Seven spin-polarized electrons on Haldane's sphere at 2l = 18 with V₁ and V₃ repulsion

N = 7 spin-polarized electrons share the 19 orbitals of one Landau level on a sphere, a finite shell with l = 9. That is the value 2l = 3 N − 3 of Laughlin's ν = 1/3 state. With n_m the number of pairs of angular momentum 2l − m (m odd), and Haldane's pseudopotentials V_m as coefficients,
H = n₁ + 0.5 n₃.
Bound the ground-state energy E.

Bounds are rounded outwards (lower ones down, upper ones up), and the certificate's constant down. Gaps come from the printed numbers, and the shares of the excess are rounded to sum to 100%.

The 9 numbers n_m ≥ 0 sum to 21. Spread evenly over the pair states they give 6.20, the mean energy of all 50,388 states. The occupations 1000000111110000001 of the L_z orbitals give E ≤ 3.91. An unrestricted determinant (70 ms) gives E ≤ 3.79. The best vector in 1,656 occupation states (50 ms) gives E ≤ 3.17. Gaps to the best upper bound are given as shares of the 3.03 gained below that mean.

Minimizing ⟨H⟩ over mean n_m, under conditions that every state obeys, bounds E from below. The rank-k density multipole has the square G_k = 7 + 2 Σ R_k(m) n_m ≥ 0, where the 6j symbol in R_k(m) = 19(−1)^m{9 9 18−m; 9 9 k} makes it a polynomial in x = (18 − m)(19 − m)/180 − 1: R₁ = x, R₂ = (180 x² + x − 60)/119.
The G_k with k ≤ 1 leave the bound at the trivial 0.
With G₁ and G₂ alone, the minimum 0.90 has n₁ ≈ 0.905, n₅ ≈ 15.74 and n₁₇ ≈ 4.36, where R₂ ≈ 0.243, −0.504, 0.967 and G₁ = G₂ = 0. Dually, with rounded multipliers, every V_m ≥ 0.2770 + 0.8356 R₁ + 0.5682 R₂, and Σ R_k n_m ≥ −3.5, so E ≥ 21·0.2770 − 3.5·1.4038 ≥ 0.90.
With G₁, …, G₃ alone, the minimum 1.15 has n₁ ≈ 1.16, n₅ ≈ 14.99, n₁₃ ≈ 0.497 and n₁₅ = 74/17, where R₃ ≈ −0.177, −0.031, −0.187, −0.628 and G₁ = G₂ = G₃ = 0. Dually, again with rounded multipliers, every V_m ≥ 0.3330 + 0.7790 R₁ + 0.6642 R₂ + 0.2248 R₃, so E ≥ 21·0.3330 − 3.5·1.6680 ≥ 1.15.
With G₁, …, G₆ alone, the minimum 1.18 has n₁ ≈ 1.18, n₅ ≈ 14.85, n₁₁ ≈ 0.705, n₁₃ ≈ 1.33 and n₁₇ ≈ 2.93, where R₆ ≈ −0.384, −0.316, −0.046, −0.432, 0.767 and G₁ = G₂ = G₃ = G₆ = 0.
With G₁, …, G₈ alone, the minimum 1.20 has n₁ ≈ 1.20, n₅ ≈ 14.70, n₉ ≈ 0.725, n₁₁ ≈ 0.200, n₁₅ ≈ 2.30 and n₁₇ ≈ 1.87, where R₇ ≈ −0.253, −0.153, −0.173, −0.247, 0.228, −0.689 and G₁ = G₂ = G₃ = G₆ = G₇ = 0.
Each row gives the bound, and the multipole that its minimum violates most, both from unrounded n_m.
conditions | E ≥ | gap | worst multipole | time
G_k, k ≤ 1 | 0.00 | 105% | G₂ = −11 | <1 ms
G_k, k ≤ 2 | 0.90 | 75% | G₁₁ = −4.8 | <1 ms
G_k, k ≤ 3 | 1.15 | 67% | G₆ = −4.1 | <1 ms
G_k, k ≤ 4 | 1.15 | 67% | G₆ = −4.1 | <1 ms
G_k, k ≤ 5 | 1.15 | 67% | G₆ = −4.1 | <1 ms
G_k, k ≤ 6 | 1.18 | 66% | G₁₁ = −4.0 | <1 ms
G_k, k ≤ 8 | 1.20 | 65% | G₁₂ = −2.5 | <1 ms
G_k, k ≤ 10 | 1.20 | 65% | G₁₂ = −2.5 | 2 ms
G_k, k ≤ 12 | 1.52 | 54% | all ≥ 0 | 1 ms

A rounded certificate for the full linear program subtracts
0.391 G₁ + 0.234 G₂ + 0.029 G₅ + 0.077 G₁₁ + 0.158 G₁₂
from H, leaving the constant −6.2230 and pair energies ≥ 0.3681. So E ≥ 21·0.3681 − 6.2230 ≥ 1.50. The best trial state's excess of 1.67 over that sits, by unrounded values, in G₂ (24%), G₁₂ (23%), G₁₁ (15%), G₅ (11%), n₉ (10%) and n₃ (9%), with the other 8% in smaller terms. The unrounded certificate, which isn't printed, proves the stronger 1.52.

For cubic O, O†O + OO† has no three-body part, so it constrains the n_m too. Its positivity for O = a†a†a† (T1: 23 blocks up to 3×3, 20 ms) gives 1.70 (gap 49%). Adding O = a†a†a (T2: 27 blocks up to 9×9, 60 ms) gives 2.64 (gap 17%). In all, 2.64 ≤ E ≤ 3.17, with the lower bound from the run with T2, whose own certificate isn't printed.

The mean n_m at each optimum, and the structure factor from all the unrounded n_m (uncertified):
m | x | spread evenly | linear program | + T1, T2 | best trial
1 | 0.70 | 4.30 | 1.52 | 1.43 | 1.83
3 | 0.33 | 3.81 | 0 | 2.42 | 2.68
5 | 0.01 | 3.32 | 12.28 | 8.34 | 6.92
7 | −0.27 | 2.82 | 3.23 | 2.99 | 2.92
9 | −0.50 | 2.33 | 0 | 1.36 | 1.87
11 | −0.69 | 1.84 | 0 | 0.79 | 1.48
13 | −0.83 | 1.35 | 0.31 | 1.04 | 1.35
15 | −0.93 | 0.86 | 0.56 | 1.55 | 1.34
17 | −0.99 | 0.37 | 3.10 | 1.06 | 0.61
G_k/7 for k = 1, …, 12, linear program: 0, 0, 0.19, 3.14, 0, 0.36, 0.10, 2.14, 1.25, 1.22, 0, 0.
+ T1, T2: 0.002, 0.14, 0.47, 2.06, 0.71, 0.51, 0.67, 1.23, 1.20, 0.75, 0.35, 0.23.
Best trial: 0.01, 0.25, 0.67, 1.57, 0.86, 0.52, 0.73, 1.07, 1.10, 0.71, 0.46, 0.35.

With the same H and other fluxes:
2l | E ≥ | E ≤
16 | 3.72 | 4.18
17 | 3.15 | 3.66
18 | 2.64 | 3.17
19 | 2.18 | 2.75
The cusp E(17) + E(19) − 2E(18) lies between −1.01 and 1.13, which leaves its sign open.